Temple's bound with a proved gap for a 10-site piece of the triangular lattice in the Hubbard model

The sites, with one orbital each, lie on a triangular grid:

   1   2   3   4
 5   6       7   8
       9  10

The 14 nearest-neighbour bonds are 1–2–3–4, 5–6, 7–8, 9–10, 1–5, 1–6, 2–6, 3–7, 4–7, 4–8, 6–9 and 7–10. The Hamiltonian is H = −t Σ hᵢⱼ + Σ εᵢnᵢ + U Σ nᵢ↑nᵢ↓, where hᵢⱼ = Σσ (c†ᵢσ cⱼσ + h.c.) hops along a bond. Here t = 1 and U = 1, so energies are in units of t. The site energy εᵢ is −3 on sites 9 and 10, and 0 elsewhere.

With eight electrons and total spin 0, this finite lattice model has 13,860 multiplets, with energies E₀ ≤ E₁ ≤ …. We bound E₀ from both sides, using only products of the Hamiltonian with vectors.

Bounds are rounded outwards: lower ones (including Temple's ρ) down, and upper ones (the mean energies) up. Differences and percentages come from the printed numbers.

Temple's inequality says that a state with mean energy m and variance σ² gives E₀ ≥ m − σ²/(ρ − m), provided that m < ρ ≤ E₁. It follows from ⟨(H − E₀)(H − ρ)⟩ ≥ 0. A Ritz value for E₁ is an upper bound, so it can't serve as ρ. But the repulsion is positive, so no level Eⱼ falls as U grows, and at U = 0 all are known. The one-electron levels are −4.3163, −2.8781, −2.6414, −1.7420, −0.5216, 0.4225, 1.0864, 1.1564, 1.3929 and 2.0412. Listing their occupations from the lowest up, the free singlets begin:

level | occupations | energy
E₀ | 2222 | −23.1556
E₁ | 22211 | −21.9352
E₂ | 22121 | −21.0358
E₃ | 222101 | −20.9911
E₄ | 21221 | −20.7991
E₅ | 22202 | −20.7148
E₆ | 2221001 | −20.3272

The free E₁ gives ρ = −21.936, but at U = 1 the best trial state has m = −20.840435, which is above it. So start from E₆ ≥ −20.328 and raise U in steps, with the start and the steps planned from the numerical low spectrum up to the final U. Eⱼ ≥ x means that at most j levels lie below x, so finding i of them in a window under x leaves at most j − i below the window, there and at all larger U. Residuals verify each value to 10⁻⁴ (0.2 s in all, without the planning).

U | known | eigenvalues found below that | conclusion
0.2 | E₆ ≥ −20.328 | −20.3517, −20.3753, −20.5582, −20.5984 | E₂ ≥ −20.599
0.7 | E₂ ≥ −20.599 | −20.6117 | E₁ ≥ −20.612

So ρ = −20.612 is valid at U = 1, whereas such a chain from E₂ or E₄ is estimated to end near −21.07 or −20.97. The trial states are Lanczos vectors grown from the free ground singlet, which has Σ⟨nᵢ↑nᵢ↓⟩ = 2×0.1028 + 2×0.0526 + 2×0.0365 + 2×0.0918 + 2×0.9139 = 2.3952, and so m ≈ −23.1556 + 1×2.3952. The tridiagonal matrix begins with −20.76, −13.82, −14.46, −9.16, −9.80 on its diagonal and 0.68, 2.43, 3.50, 5.06 beside it. Lehmann's bound is Temple's for the vector of the same Krylov space that makes it highest. Widths are shares of the 0.0804 that m gains in all.

Lanczos steps | m ≥ E₀ | σ² | ρ − m | Temple | width | Lehmann | width
0 | −20.760 | 0.467 | 0.148 | −24.0 | 4030% | −24.0 | 4030%
1 | −20.827 | 0.0555 | 0.215 | −21.09 | 327% | −21.06 | 290%
2 | −20.837 | 0.0220 | 0.225 | −20.935 | 122% | −20.905 | 85%
3 | −20.839 | 0.00624 | 0.227 | −20.867 | 35% | −20.859 | 25%
4 | −20.84007 | 0.00193 | 0.22807 | −20.8486 | 11% | −20.8459 | 7.3%
6 | −20.84037 | 0.000407 | 0.22837 | −20.8422 | 2.3% | −20.84137 | 1.2%
8 | −20.84042 | 0.000080 | 0.22842 | −20.84078 | 0.45% | −20.84062 | 0.25%
10 | −20.840435 | 0.0000168 | 0.228435 | −20.840509 | 0.092% | −20.840475 | 0.050%

Taking E₀ ≈ −20.840435, after one step the upper bound is off by 0.013 and Temple's by 0.25. The inequality allows the admixed states to sit at ρ, 0.228 above E₀, while their typical excitation energy σ²/(m − E₀) is 0.0555/0.013 ≈ 4.3. The numerical E₁ ≈ −20.092 in place of ρ would narrow Temple's last bracket by a factor of 3.28. Temple's last bound is −20.840509, and Lehmann's best gives −20.840475 ≤ E₀ ≤ −20.840435. This singlet is nondegenerate, with the next at least 0.228435 higher.